Stark shift of N-fluoromethylamine at 100 kV/cm

Treat N-fluoromethylamine (SMILES CNF) as a rigid rotor with principal axes a, b and c, ignoring nuclear spin and any torsion or inversion (whose tunnelling can average away a component of a real dipole). Its calculated dipole (B3LYP/def2-SVPD) is 2.1 D along the a axis, 0.27 D along the b axis and 1.29 D along the c axis. With no angular momentum about the field, a state is a function of the field's direction n = (x, y, z) in the frame (a, b, c). In GHz, with its rounded rotational constants, a coupling of 0.5034 per D·kV/cm and L = −i n×∇ on the unit sphere,

H = 40.2 L_x² + 10.1 L_y² + 8.75 L_z² − 106x − 14y − 65z.

Bound its lowest eigenvalue E, and how well 100 kV/cm orients the dipole. All claims are about this model, not about experiment.

Bounds, including derived ones and any figure marked "at least", are rounded outwards (lower ones down, upper ones up), and the field term's minimum is rounded down. Gaps and percentages come from the printed bounds.

The field term alone gives E ≥ −125.128. To use the kinetic energy, take Barta's bound E ≥ min Hψ/ψ with ψ = exp(k·n). The linear part of this local energy is (18.85k_x − 106)x + (48.95k_y − 14)y + (50.3k_z − 65)z, and the rest is −40.2(n×k)_x² − 10.1(n×k)_y² − 8.75(n×k)_z². Cancelling the linear part, with k ≈ (5.62, 0.286, 1.29), proves E ≥ −354, worse than before. The better choice k = (1.8, 0.15, 0.7) has

Hψ/ψ ≈ −72.07x − 6.658y − 29.79z − 5.146x² + 4.725xy + 25.452xz − 48.048y² + 8.442yz − 33.629z².

Add 49.33(x² + y² + z² − 1), which is zero, and complete the squares:

44.18(x + 0.05347y + 0.288z − 0.8156)² + 1.156(y + 3.064z − 1.213)² + 1.189(z − 0.1858)² − 80.461.

Done in exact fractions, this gives E ≥ −80.47.

From above, k = (2.16, 0.18, 0.8) has |⟨n⟩| = coth 2|k| − 1/(2|k|) = 0.783782, with |k| = 2.31041, and energy (0.783782/2.31041)(9.425·2.16² + 24.475·0.18² + 25.15·0.8² − 106·2.16 − 14·0.18 − 65·0.8). Hence E ≤ −75.52.

For a convergent ladder, keep the spherical harmonics up to J, and within the rest replace the field term by its minimum, about −125.128. That lowers H and leaves only shell J + 1 coupled; higher shells lie above 8.75(J + 2)(J + 3) − 125.128. At J = 0 the coupled levels solve E = −106²/[3(−106.3 − E)] − 14²/[3(−76.2 − E)] − 65²/[3(−74.8 − E)], and the bound is the least of all these.

J | lower | Ritz (upper) | gap/|E| | time
0 | −139 | 0 | 184% | 5 ms
1 | −108 | −60 | 63% | 5 ms
2 | −79.4 | −73.6 | 7.7% | 6 ms
3 | −75.83 | −75.58 | 0.33% | 5 ms
4 | −75.7229 | −75.7164 | 0.0086% | 7 ms
5 | −75.720965 | −75.720864 | 0.00013% | 10 ms
6 | −75.720943 | −75.720941 | 2.6×10⁻⁶% | 10 ms

So the exponentials miss E by 6.3% from below and 0.27% from above, and the ladder passes them at J = 2 and J = 3. Second-order perturbation theory, −(106²/18.85 + 14²/48.95 + 65²/50.3)/3 = −228, is too low by at least 150. Harmonic libration about the field, with quanta 50.11 and 66.52, gives half their sum less 125.128, or −66.81, too high by at least 8.9. Taken alone, the dipole along a gives [−66.168, −66.167], the dipole along b gives [−1.3118, −1.3117] and the dipole along c gives [−21.921, −21.920]; their sum is too low by at least 13.

E is concave in the field, and its slope against the relative field is −√(106² + 14² + 65²)⟨cos⟩, for the angle between dipole and field. At 99 and 101 kV/cm it is at least −74.7595 and −76.6839, against at most −75.7209 midway. So (−74.7595 + 75.7209)/0.01 ≤ √(106² + 14² + 65²)⟨cos⟩ ≤ (−75.7209 + 76.6839)/0.01, and for N-fluoromethylamine ⟨cos⟩ lies in [0.7683, 0.7697]. The last Ritz state has ⟨n⟩ = (0.73, 0.061, 0.276), uncertified, for a dipole along (0.847, 0.112, 0.519). The next eigenvalue of this H, 18.85 above E without a field, lies in [−14.22768, −14.22761] by the last row's matrices, which is 61.4932 to 61.4934 above it.

Gaps and ratios use the printed bounds unless stated. Intermediate decimals and uncertified values are each rounded from full precision. The comparisons with E use the table's best bounds, which are tighter than the worked exponentials'.